Casimir bounds for Ni₉Mn₆ as a 3×5 grid

Sites 1, 5, 7, 9, 11, 15 are Mn²⁺ (s = 5/2); sites 2, 3, 4, 6, 8, 10, 12, 13, 14 are Ni²⁺ (s = 1). H = Σ J Sᵢ·Sⱼ over 22 bonds (model values, cm⁻¹):
J = 12 on 2–3, 3–4, 3–8, 8–13, 12–13, 13–14
J = 8 on 1–2, 1–6, 2–7, 4–5, 4–9, 5–10, 6–11, 7–8, 7–12, 8–9, 9–14, 10–15, 11–12, 14–15
J = 2 on 6–7, 9–10
Bound E₀, the lowest of its 9.2×10⁸ energies, by splitting H into solvable pieces.

Bounds, including those in the coupled state's steps, are rounded outwards (lower ones down, upper ones up). Gaps, the slack and its shares come from the printed numbers.

If H is a sum of pieces, E₀ is at least the sum of their lowest eigenvalues. S(A) sums the spins on the sites A, so S(A)² = Σ s(s+1) + 2Σ Sᵢ·Sⱼ. Two such spins of sizes a and b, coupled to c (written a ⊗ b → c), have S(A)·S(B) = [c(c+1) − a(a+1) − b(b+1)]/2. Images are under the 4 symmetries generated by (1 5)(2 4)(6 10)(7 9)(11 15)(12 14) and (1 11)(2 12)(3 13)(4 14)(5 15).

Minimizing each bond, E₀ ≥ −14×8×1×(5/2 + 1) − 6×12×1×(1 + 1) − 2×2×1×(5/2 + 1) = −550. That would need S₈·S(3,7,9,13) = −2×2 − 2×3.5 = −11, below its minimum −8.

A star is a site with some of its neighbours. A linear program shares the couplings among stars:
  8 S₈·S(3,7,9,13) ≥ −8×1×(7 + 1) = −64
  8 S₂·S(1,3,7) ≥ −8×1×(6 + 1) = −56; likewise S₄·S(3,5,9), S₁₂·S(7,11,13) and S₁₄·S(9,13,15)
  4 S₃·S(2,4,8) ≥ −4×1×(3 + 1) = −16; likewise S₁₃·S(8,12,14)
  2 S₆·S(1,7,11) ≥ −2×1×(15/2 + 1) = −17; likewise S₁₀·S(5,9,15)
  6 S₆·S(1,11) ≥ −6×1×(5 + 1) = −36; likewise S₁₀·S(5,15)
Pairs in several pieces get their full J: 6 + 2 = 8 on 1–6; 8 + 4 = 12 on 2–3, 3–8 (and pairs equivalent by symmetry). So E₀ ≥ −64 − 4×56 − 2×16 − 2×17 − 2×36 = −426. Bicliques such as S(1,7)·S(2,6) gain nothing.

Any state's mean energy bounds E₀ from above. A collinear state with 2, 4, 6, 8, 10, 12, 14 down satisfies every bond and gives −14×20 − 6×12 − 2×5 = −362. In a coupled state Sᵢ acts as gᵢS(A) (projection theorem), with g = 1 at first. Joining A to B adds the energy K times the product S(A)·S(B), where K = Σ J gᵢgⱼ over the bonds between them:
  Align S(1,11) to 5: g = 1/2.
  Align S(4,8) to 2: g = 1/2.
  Align S(5,15) to 5: g = 1/2.
  Align S(9,13) to 7/2: g = 2/7 for s = 1 and 5/7 for s = 5/2.
  S(5,15) with S₁₀, 5 ⊗ 1 → 4: product (20 − 30 − 2)/2 = −6, K = 2×8×(1/2) = 8, energy −48; g scales by (30 − 6)/20 = 6/5 and −1/5.
  S(5,10,15) with S(9,13), 4 ⊗ 7/2 → 15/2: product (63.75 − 20 − 15.75)/2 = 14, K = 2×(−1/5)×(5/7) = −2/7, energy −4; g scales by (20 + 14)/63.75 = 8/15 and 7/15.
  S(1,11) with S₆, 5 ⊗ 1 → 4: product (20 − 30 − 2)/2 = −6, K = 2×8×(1/2) = 8, energy −48; g scales by (30 − 6)/20 = 6/5 and −1/5.
  S(5,9,10,13,15) with S₁₄, 15/2 ⊗ 1 → 13/2: product (48.75 − 63.75 − 2)/2 = −8.5, K = 8×(1/3) + 12×(2/15) + 8×(8/25) = 512/75, energy −4352/75; g scales by (63.75 − 8.5)/48.75 = 17/15 and −2/15.
  S(1,6,11) with S₇, 4 ⊗ 5/2 → 13/2: product (48.75 − 20 − 8.75)/2 = 10, K = 2×(−1/5) = −0.4, energy −4; g scales by (20 + 10)/48.75 = 8/13 and 5/13.
  S(1,6,7,11) with S₁₂, 13/2 ⊗ 1 → 11/2: product (35.75 − 48.75 − 2)/2 = −7.5, K = 8×(5/13) + 8×(24/65) = 392/65, energy −588/13; g scales by (48.75 − 7.5)/35.75 = 15/13 and −2/13.
  S(1,6,7,11,12) with S₃, 11/2 ⊗ 1 → 13/2: product (48.75 − 35.75 − 2)/2 = 5.5, K = 0, energy 0; g scales by (35.75 + 5.5)/48.75 = 11/13 and 2/13.
  S(1,3,6,7,11,12) with S₂, 13/2 ⊗ 1 → 11/2: product (35.75 − 48.75 − 2)/2 = −7.5, K = 8×(792/2197) + 12×(2/13) + 8×(825/2197) > 7.73418, energy < −58.0063; g scales by (48.75 − 7.5)/35.75 = 15/13 and −2/13.
  S(1,2,3,6,7,11,12) with S(5,9,10,13,14,15), 11/2 ⊗ 13/2 → 12: product (156 − 35.75 − 48.75)/2 = 35.75, K = 12×(−330/2197)×(34/225) = −2992/10985, energy −8228/845; g scales by (35.75 + 35.75)/156 = 11/24 and 13/24.
  S(1,2,3,5,6,7,9…15) with S(4,8), 12 ⊗ 2 → 10: product (110 − 156 − 6)/2 = −26, K = 2×12×(55/676)×(1/2) + 8×(221/1125)×(1/2) + 8×(45375/228488)×(1/2) + 2×8×(221/1080)×(1/2) + 12×(221/2700)×(1/2) > 4.684609, energy < −121.7998.
So E₀ ≤ −2×48 − 2×4 − 4352/75 − 588/13 − 58.0063 − 8228/845 − 121.7998 < −396.80, with S = 10.

method | certified E₀ | relative gap to −414.58
22 bonds | ≥ −550.00 | 33%
+ 69 stars | ≥ −426.00 | 2.8%
+ 8 bicliques | ≥ −426.00 | 2.8%
+ mixtures of S(A)², S(B)², S(A)·S(B) on pairs, ≤ 6 connected sites, stars or bicliques (0.6 s) | ≥ −426.00 | 2.8%
SDP, ⟨O†O⟩ ≥ 0 for O linear in the spins (34 moments, <0.1 s) | ≥ −629.27 | 52%
SDP, O quadratic (1509 moments, 3 s) | ≥ −415.36 | 0.19%
collinear | ≤ −362.00 | 13%
coupled | ≤ −396.80 | 4.3%
matrix-product state (80 multiplets kept, S = 10, 4 s) | ≤ −414.58 | 0

Uncertified ⟨Sᵢ·Sⱼ⟩, averaged over images, in the matrix-product state (coupled state in brackets): −2.87 (−2.69) on 1–2, −2.95 (−3.00) on 1–6, −1.18 (−1.04) on 2–3, −2.82 (−2.80) on 2–7, −1.17 (−1.06) on 3–8, −2.36 (−2.00) on 6–7, −2.75 (−2.62) on 7–8. The last split's slack, −414.58 + 426 = 11.42, divides among its pieces by how far their means in that state (from unrounded correlations) exceed their minima:
piece | mean | minimum | share with images
8 S₂·S(1,3,7) | −55.00 | −56 | 35%
4 S₃·S(2,4,8) | −14.1 | −16 | 33%
8 S₈·S(3,7,9,13) | −62.62 | −64 | 12%
6 S₆·S(1,11) | −35.37 | −36 | 11%
2 S₆·S(1,7,11) | −16.51 | −17 | 9%